Lattice gas on a chain with the infinite-range repulsion 36/r², altered at short range

Each site of an infinite chain holds at most one classical particle, and every pair at distance r costs V(r) = 36/r², except that V(1) = 9 and V(2) = 36. Bound the least energy per site, E₀, over all configurations of density θ = 1/5, 1/3, 4/9 or 4/7.

Bounds, including those on the terms of a sum, are rounded outwards (lower ones down, upper ones up). Gaps come from the printed bounds.

Number the particles along the chain. The distance from one to its k-th successor is an integer with mean k/θ. If a potential U is convex, Jensen's inequality says that it costs least when that distance takes only the two nearest integers. Summing over k gives Hubbard's lower bound.

Here V = 9, 36, 4, 9/4, 36/25, 1, … is not convex, as its second difference is −59 at r = 2. The greatest convex U below V differs from it in U(2) = 13/2.

Another bound treats distances below R exactly, by a linear program over the frequencies of R-site windows. The positive tail can be dropped, or kept as a convex potential by extending it linearly inwards. For R = 3 the extension is 15/2 and 23/4 at r = 1 and 2, which leaves 3/2 and 121/4 for the windows. Hubbard's bound on the convex part is then added to theirs.

At θ = 1/5, k = 1 costs at least U(5) = 1.44 per particle. Each further step in k adds 5 to the distances, and all those terms add at least 0.92870. The sum, times θ, gives E₀ ≥ 0.47374. Particles at ⌊k/θ⌋ repeat 10000 and have just these distances, at all of which U = V, so they are a ground state, and the same series, rounded up, gives E₀ ≤ 0.47375.

At θ = 1/3, k = 1 costs at least U(3) = 4 per particle. Each further step in k adds 3 to the distances, and all those terms add at least 2.5797. The sum, times θ, gives E₀ ≥ 2.1932. Particles at ⌊k/θ⌋ repeat 100 and have just these distances, at all of which U = V, so they are a ground state, and the same series, rounded up, gives E₀ ≤ 2.1933.

At θ = 4/9, k = 1 to 4 cost at least (3U(2) + U(3))/4 = 5.875, (U(4) + U(5))/2 = 1.845, (U(6) + 3U(7))/4 ≥ 0.8010 and U(9) ≥ 0.4444 per particle. Each further 4 in k adds 9 to the distances, and all those terms add at least 1.5766. The sum, times θ, gives E₀ ≥ 4.6853. The most even pattern, 101010100 repeated, has E ≤ 14.5187. Repeating 110011001001100100 does better, with E ≤ 4.7463. So Hubbard's bound leaves a gap of 1.3% of that energy. The table gives the lower bounds from windows, with their gaps.

R | tail dropped | tail kept
3 | 1.5000 (68%) | 4.6853 (1.3%)
6 | 3.4411 (27%) | 4.7361 (0.21%)
8 | 3.7855 (20%) | 4.7361 (0.21%)
10 | 3.9629 (17%) | 4.7436 (0.057%)

So 4.7436 ≤ E₀ ≤ 4.7463.

At θ = 4/7, k = 1 to 4 cost at least (U(1) + 3U(2))/4 = 7.125, (U(3) + U(4))/2 = 3.125, (3U(5) + U(6))/4 = 1.33 and U(7) ≥ 0.7346 per particle. Each further 4 in k adds 7 to the distances, and all those terms add at least 2.6096. The sum, times θ, gives E₀ ≥ 8.528. The most even pattern, 1101010 repeated, has E ≤ 21.172. Repeating 1101100 does better, with E ≤ 12.803. So Hubbard's bound leaves a gap of 33%.

R | tail dropped | tail kept
3 | 7.714 (40%) | 12.742 (0.48%)
6 | 10.598 (17%) | 12.795 (0.062%)
8 | 11.257 (12%) | 12.795 (0.062%)
10 | 11.528 (10%) | 12.800 (0.023%)

So 12.800 ≤ E₀ ≤ 12.803.

The linear programs took 0.3 s.